Densest packings on the chain that avoid given separations

The infinite chain has a site at every integer x, and R is the distance between two sites. Each site has an occupation n = 0 or 1. Pairs fall into symmetry classes, and no two particles may form a pair of an excluded class.

class | R² | example | pairs per site
2 | 4 | 0 to 2 | 1
3 | 9 | 0 to 3 | 1
4 | 16 | −3 to 1 | 1
5 | 25 | −4 to 1 | 1
7 | 49 | −5 to 2 | 1

Bound the greatest density θ of this hard-core gas, over all configurations, when the excluded classes are {3, 4}, {2, 3, 4}, {2, 3, 4, 5} or {2, 3, 4, 5, 7}.

An inequality that holds in every state of a small cluster can be averaged over all the cluster's symmetry images. That makes it a linear constraint on θ = ⟨n⟩ in any configuration, periodic or not. Below, a, b, c, … are the values on a cluster's sites, in order, and brackets give the classes of their pairs.

Excluding {3, 4}.
On the pair a at 0, b at 3 [excluded], ⟨(1−a)(1−b)⟩ = 1 − 2θ ≥ 0. Hence θ ≤ 1/2.
On the straight row a at 1, b at −2, c at 2, d at −1, e at 3, f at 0, g at 4 [ab, bc, cd, de, ef, fg, ga excluded], one of a ≠ b, b ≠ c, c ≠ d, d ≠ e, e ≠ f, f ≠ g, g ≠ a must fail. Their failure rates obey 7(1 − 2θ) ≥ 1, or 3 − 7θ ≥ 0. Hence θ ≤ 3/7.
With particles only where x ≡ 0, 1, 2 mod 7 (7-site cell), θ = 3/7 is attained.

Excluding {2, 3, 4}.
On the straight row −2, 0, 2 [all pairs excluded], only one particle fits, so 1 − 3θ ≥ 0. Hence θ ≤ 1/3.
With particles only where x ≡ 0, 1 mod 6 (6-site cell), θ = 1/3 is attained.

Excluding {2, 3, 4, 5}.
On the straight row a at −3, b at −1, c at 0, d at 1, e at 2, f at 4 [ab, ac, ad, ae, bd, be, bf, ce, cf, df, ef excluded; bc, cd, de in a further class 1, with R² = 1], ⟨(1−b)(1−d)(1−e)(1−f) + 2c(1−b)(1−d) + (1−b)(1−c)(1−e)(1−f) + 2(1−a)(1−b)(1−c)(1−e)⟩ = 4 − 14θ, so 2 − 7θ ≥ 0. Hence θ ≤ 2/7.
With particles only where x ≡ 0, 1 mod 7 (7-site cell), θ = 2/7 is attained.

Excluding {2, 3, 4, 5, 7}.
On the straight row a at −3, b at −1, c at 0, d at 1, e at 2, f at 4 [ab, ac, ad, ae, af, bd, be, bf, ce, cf, df, ef excluded; bc, cd, de in 1], ⟨2c(1−b)(1−d) + (1−a)(1−b)(1−d)(1−e)(1−f) + 3(1−a)(1−b)(1−c)(1−e)(1−f)⟩ = 4 − 18θ, so 2 − 9θ ≥ 0. Hence θ ≤ 2/9.
With particles only where x ≡ 0, 1 mod 9 (9-site cell), θ = 2/9 is attained.

excluded classes | sites in the largest cluster that the bound uses | upper bound | packing's density | gap relative to that density
{3, 4} | 7 | 3/7 | 3/7 | 0
{2, 3, 4} | 3 | 1/3 | 1/3 | 0
{2, 3, 4, 5} | 6 | 2/7 | 2/7 | 0
{2, 3, 4, 5, 7} | 6 | 2/9 | 2/9 | 0